Two qubits with XX coupling, and two modes with bond coupling

With Pauli matrices X, Y, Z and untruncated oscillators a and b, in units of a's quantum,
H = 0.5(Z₁ + Z₂) + 0.5X₁X₂ + a†a + 0.5b†b + 0.6X₁X₂(a + a†) + 0.4X₁X₂(b + b†).
Bound the ground energy E from below, by sums of squares and by constraints on the ground state's moments.

Bounds are rounded outwards (lower ones down, upper ones up). Gaps and percentages come from the printed numbers, unless stated otherwise.

H is real and commutes with Z₁Z₂ and the relabelling (2 → 1, 1 → 2). A Ritz state with up to 10 quanta gives E ≤ −1.48592977, which is S ≈ 0.368 below the uncoupled level at −1.118. Dropping the squares A†A with A = 0.6X₁X₂ + a and 0.5A†A with A = 0.8X₁X₂ + b leaves −0.68 + 0.5(Z₁ + Z₂) + 0.5X₁X₂, so E ≥ −1.7981, a gap of 0.85 S.

Any other squares A†A may be dropped too, if what remains acts on the qubits alone. Letting A combine a, a†, b, b† and qubit operators of the same symmetry gives −1.5095, closing 92% of that gap. Further terms in A, the best pair first, with the runners-up in brackets:
X₁X₂a and X₁X₂a†: −1.5042, 94% closed (in their place, the pair with Y₁Y₂a would reach about −1.5042 and that with X₁X₂b −1.5047).
X₁X₂b and X₁X₂b†: −1.4887, 99% closed (in their place, the pair with Y₁Y₂b would reach about −1.4887 and that with (Z₁b + Z₂b) −1.5042).

Pruned and rounded, such a certificate is H = R + Σ Qᵢⱼvᵢ†vⱼ, with Q positive semidefinite and given by its lower triangle:
v = (Z₁ + Z₂, X₁X₂, i(X₁Y₂ + Y₁X₂), a, a†, b, b†),
Q = [0.047; −0.073, 0.8; 0.062, −0.25, 0.12; 0.036, 0.496, −0.059, 0.968; −0.036, 0.104, −0.059, 0, 0.032; 0.031, 0.322, −0.049, −0.026, 0.009, 0.477; −0.031, 0.078, −0.049, −0.009, 0.026, 0, 0.023].
Expanding reproduces H's terms with oscillators, here up to adjoints and relabelling:
X₁X₂a: 0.496 + 0.104 = 0.6
X₁X₂b: 0.322 + 0.078 = 0.4
a†a: 0.968 + 0.032 = 1
b†b: 0.477 + 0.023 = 0.5
Z₁a: 0.036 − 0.036 = 0
Z₁b: 0.031 − 0.031 = 0
iX₁Y₂a: 0.059 − 0.059 = 0
iX₁Y₂b: 0.049 − 0.049 = 0
ab: −0.009 + 0.009 = 0
b†a: −0.026 + 0.026 = 0
What remains is R = −1.189 + 0.252X₁X₂ + 0.248Y₁Y₂ − 0.334Z₁Z₂, whose lowest eigenvalue gives E ≥ −1.527. This short version closes 87% of the first gap.

Allowing every A that is linear in the oscillators is the same as minimizing ⟨H⟩ over moments of degree 2 with all ⟨A†A⟩ ≥ 0, and gives −1.48637. An eigenstate also has ⟨[H, O]⟩ = 0, which that optimum violates. Of the most violated cases, these four gain most, with shares from unrounded bounds:
[H, Z₁a] = −0.6iY₁X₂ − Z₁a − iY₁X₂a − 1.2i(Y₁X₂a² + Y₁X₂a†a) − 0.8i(Y₁X₂ab + Y₁X₂b†a) has the mean 0.0096. Imposed alone, it closes 5.1% of what is left.
[H, Z₁b] = −0.4iY₁X₂ − 0.5Z₁b − iY₁X₂b − 1.2i(Y₁X₂ab + Y₁X₂a†b) − 0.8i(Y₁X₂b² + Y₁X₂b†b) has the mean 0.0090. Imposed alone, it closes 5.1% of what is left.
[H, X₁X₂a²] = −1.2a − 2X₁X₂a² + i(X₁Y₂a² + Y₁X₂a²) has the mean −0.012. Imposed alone, it closes 3.4% of what is left.
[H, Y₁Y₂a²] = 1.2Z₁Z₂a − i(X₁Y₂a² + Y₁X₂a²) − 2Y₁Y₂a² has the mean 0.012. Imposed alone, it closes 3.4% of what is left.
A ground state has ⟨O†[H, O]⟩ ≥ 0 as well, since O cannot lower its energy. The cases that limit the fourth moments are
O = a²: ⟨1.2X₁X₂a†²a + 2a†²a²⟩ ≤ 0.
O = ab: ⟨0.4X₁X₂a†b†a + 0.6X₁X₂a†b†b + 1.5a†b†ab⟩ ≤ 0.
O = b²: ⟨0.8X₁X₂b†²b + b†²b²⟩ ≤ 0.

In the table O runs over the products whose commutator fits the degree, and ⟨Oᵢ†[H, Oⱼ]⟩ is a positive matrix.
constraints | moments | lower bound | gap/S | time
degree 2: squares | 50 | −1.48637 | 0.0012 | 20 ms
and [H, O] | 50 | −1.48611 | 4.9e-4 | 20 ms
and O†[H, O] | 50 | −1.48611 | 4.9e-4 | 70 ms
degree 4: squares alone | 221 | −1.48637 | 0.0012 | 0.1 s
and O†[H, O] for O = a², ab, b² | 221 | −1.485992 | 1.7e-4 | 0.1 s
and [H, O] | 221 | −1.485953 | 6.3e-5 | 0.1 s
and O†[H, O] | 221 | −1.48592998* | 5.7e-7 | 0.6 s
*Proved, but the solver was too inaccurate to tell whether these constraints give more.
Squares of degree 4 alone gain nothing, as their quartic terms cannot cancel. The solver's residuals are bounded with the ground state's ‖aᵏψ‖ ≤ 0.6ᵏ and ‖bᵏψ‖ ≤ 0.8ᵏ, which follow from taking those powers for O. Maximizing ⟨H⟩ under the last row's constraints gives E ≤ −1.4859295 with no trial state.

With ⟨H⟩ held below the Ritz bound, the sixth row encloses these moments of the equal mixture of ground states:
moment | first row's optimum (uncertified) | proved
⟨Z₁⟩ | −0.583 | [−0.5822, −0.5820]
⟨X₁X₂⟩ | −0.769 | [−0.7718, −0.7716]
⟨X₁X₂a⟩ | −0.430 | [−0.4300, −0.4299]
⟨X₁X₂b⟩ | −0.536 | [−0.5366, −0.5364]
⟨a²⟩ | 0.258 | [0.2579, 0.2580]
⟨a†a⟩ | 0.230 | [0.2303, 0.2305]
⟨b†b⟩ | 0.392 | [0.3935, 0.3938]